A sum of squares for the cluster model in a field on an infinite decorated chain of three sites per cell

Each site has a spin ½ with Pauli matrices X, Y, Z, and a string is a product of these. H is the sum of h over all shifts of the site numbers by multiples of 3. Enclose the ground-state energy per cell, e₀, for
  (a) h = −2X₁Z₂ − 4Z₃Z₄X₅Z₆ − 4Z₃Z₅X₆Z₈Z₉ − X₁ − 2X₂ − 3X₃
  (b) h = −2X₁Z₂ − 4Z₃Z₄X₅Z₆ − Z₃Z₅X₆Z₈Z₉ − 3X₁ − 3X₂ − 3X₃

Bounds are rounded outwards (lower ones down, upper ones up). Unless stated otherwise, percentages come from the rounded numbers as printed.

(a) Giving each term its own lowest eigenvalue, e₀ ≥ −16. The aim is to write the energy as a constant plus squares A†A, whose means cannot be negative. H is unchanged by shifts. Average the ground state over them, and write ≃ between operators that then have equal means. In A†A, two strings with real coefficients leave a cross term only if they commute, and a relative factor i reverses that. Take
  A₁ = 6 − 4Z₃Z₅X₆Z₈Z₉ − X₇Z₈ − 2X₈ − 2X₉
    A₁² = 61 − 48Z₃Z₅X₆Z₈Z₉ − 12X₇Z₈ − 24X₈ − 24X₉ + 8Z₃Z₅X₆X₇Z₉ + 4X₇Z₈X₉ + 8X₈X₉ ≃ 61 − 48Z₃Z₅X₆Z₈Z₉ − 12X₁Z₂ − 24X₂ − 24X₃ + 8Z₃Z₅X₆X₇Z₉ + 4X₁Z₂X₃ + 8X₂X₃
  A₂ = 3 − 3Z₃Z₄X₅Z₆ − X₃ + iZ₃Y₄X₅Z₆
    A₂†A₂ = 20 − 18Z₃Z₄X₅Z₆ − 6X₃ − 6X₄ − 2Y₃Y₄X₅Z₆ ≃ 20 − 18Z₃Z₄X₅Z₆ − 6X₃ − 6X₁ − 2Y₃Y₄X₅Z₆
  A₃ = X₄Z₅ + 2X₅ − 4X₆ − 3iZ₃Z₄X₅Y₆ − iZ₆Y₇X₈Z₉
    A₃†A₃ = 31 − 8X₄Z₅X₆ − 16X₅X₆ − 24Z₃Z₄X₅Z₆ + 8Y₆Y₇X₈Z₉ ≃ 31 − 8X₁Z₂X₃ − 16X₂X₃ − 24Z₃Z₄X₅Z₆ + 8Y₃Y₄X₅Z₆
Let W = 2A₁² + 4A₂†A₂ + A₃†A₃, and compare it with the energy term by term:
operator | coefficient in W | in 24h
X₁Z₂ | 2·(−12) = −24 | −48
Z₃Z₄X₅Z₆ | 4·(−18) − 24 = −96 | −96
Z₃Z₅X₆Z₈Z₉ | 2·(−48) = −96 | −96
X₁ | 4·(−6) = −24 | −24
X₂ | 2·(−24) = −48 | −48
X₃ | 2·(−24) + 4·(−6) = −72 | −72
Z₃Z₅X₆X₇Z₉ | 2·8 = 16 | 0
X₁Z₂X₃ | 2·4 − 8 = 0 | 0
X₂X₃ | 2·8 − 16 = 0 | 0
Y₃Y₄X₅Z₆ | 4·(−2) + 8 = 0 | 0
1 | 2·61 + 4·20 + 31 = 233 | 0
So 24h ≃ W − 233 − 24X₁Z₂ − 16Z₃Z₅X₆X₇Z₉. As ⟨W⟩ ≥ 0 and no string's mean exceeds 1 in size, e₀ ≥ (−233 − 24 − 16)/24 = −91/8 = −11.375.

For an upper bound, start from the uniform mixture with X₁ = X₁Z₂ = Z₃Z₅X₆Z₈Z₉ = 1, repeated every three sites. With c = cos θ and s = sin θ, U = exp(iθG/2) has U†PU = cP + i·sPG if P anticommutes with G. Apply U, with all its repeats, in turn for
  G = Z₃Y₄X₅Z₆, c₁ = 3/5, s₁ = 4/5
  G = X₁Y₂, c₂ = 40/41, s₂ = −9/41
Only products of the fixed strings have nonzero means in the starting state, so ⟨X₁Z₂⟩ = c₂ = 40/41, ⟨Z₃Z₄X₅Z₆⟩ = s₁ = 4/5, ⟨Z₃Z₅X₆Z₈Z₉⟩ = c₂² = 1600/1681, ⟨X₁⟩ = c₁ = 3/5, ⟨X₂⟩ = −s₂ = 9/41, ⟨X₃⟩ = 0. This gives ⟨h⟩ = −2·(40/41) − 4·(4/5) − 4·(1600/1681) − 3/5 − 2·(9/41) ≤ −9.9975.

Hence −11.375 ≤ e₀ ≤ −9.9975, a gap of 14% of the trial energy's depth below the spectrum's mean (at 0). A ring of 12 sites gives −10.641 (uncertified). Of the unrounded lower bound's slack in that ring, in shares rounded to add up, the squares in turn hold 43%, 13%, 34%, and the leftover terms 10%.

(b) Term by term, e₀ ≥ −16. Average as before. Take
  A₁ = 3 − 6Z₆Z₇X₈Z₉ + iZ₃Z₄X₅Y₆ + 6iZ₆Y₇X₈Z₉
    A₁†A₁ = 82 − 36Z₆Z₇X₈Z₉ − 12Z₃Z₄X₅X₆Z₇X₈Z₉ − 72X₇ ≃ 82 − 36Z₃Z₄X₅Z₆ − 12Z₃Z₄X₅X₆Z₇X₈Z₉ − 72X₁
  A₂ = 4 − Z₃Z₅X₆Z₈Z₉ − 2X₇Z₈ − 3X₈
    A₂² = 30 − 8Z₃Z₅X₆Z₈Z₉ − 16X₇Z₈ − 24X₈ + 4Z₃Z₅X₆X₇Z₉ ≃ 30 − 8Z₃Z₅X₆Z₈Z₉ − 16X₁Z₂ − 24X₂ + 4Z₃Z₅X₆X₇Z₉
  A₃ = 6 − 3Z₃Z₄X₅Z₆ − 6X₆ − 2iY₆Z₇X₈Z₉
    A₃†A₃ = 85 − 36Z₃Z₄X₅Z₆ − 72X₆ + 12Z₃Z₄X₅X₆Z₇X₈Z₉ − 24Z₆Z₇X₈Z₉ ≃ 85 − 60Z₃Z₄X₅Z₆ − 72X₃ + 12Z₃Z₄X₅X₆Z₇X₈Z₉
Let W = A₁†A₁ + 3A₂² + A₃†A₃:
operator | in W | in 24h
X₁Z₂ | 3·(−16) = −48 | −48
Z₃Z₄X₅Z₆ | −36 − 60 = −96 | −96
Z₃Z₅X₆Z₈Z₉ | 3·(−8) = −24 | −24
X₁ | −72 | −72
X₂ | 3·(−24) = −72 | −72
X₃ | −72 | −72
Z₃Z₄X₅X₆Z₇X₈Z₉ | −12 + 12 = 0 | 0
Z₃Z₅X₆X₇Z₉ | 3·4 = 12 | 0
1 | 82 + 3·30 + 85 = 257 | 0
So 24h ≃ W − 257 − 12Z₃Z₅X₆X₇Z₉. Thus e₀ ≥ (−257 − 12)/24 = −269/24 ≥ −11.2084.

For an upper bound, start from the state with X₁ = X₂ = X₃ = 1, repeated every three sites. Apply U, with all its repeats, in turn for
  G = Z₃Y₄X₅Z₆, c₁ = 12/13, s₁ = 5/13
  G = X₁Y₂, c₂ = 4/5, s₂ = 3/5
Then ⟨X₁Z₂⟩ = s₂ = 3/5, ⟨Z₃Z₄X₅Z₆⟩ = s₁ = 5/13, ⟨Z₃Z₅X₆Z₈Z₉⟩ = 0, ⟨X₁⟩ = c₁ = 12/13, ⟨X₂⟩ = c₂ = 4/5, ⟨X₃⟩ = c₁² = 144/169. This gives ⟨h⟩ = −2·(3/5) − 4·(5/13) − 3·(12/13) − 3·(4/5) − 3·(144/169) = −8842/845 ≤ −10.4639.

Hence −11.2084 ≤ e₀ ≤ −10.4639, a gap of 7.1% of the trial energy's depth below the spectrum's mean (at 0). A ring of 12 sites gives −10.565. The squares hold 8%, 15%, 11%, and the leftover terms 66%.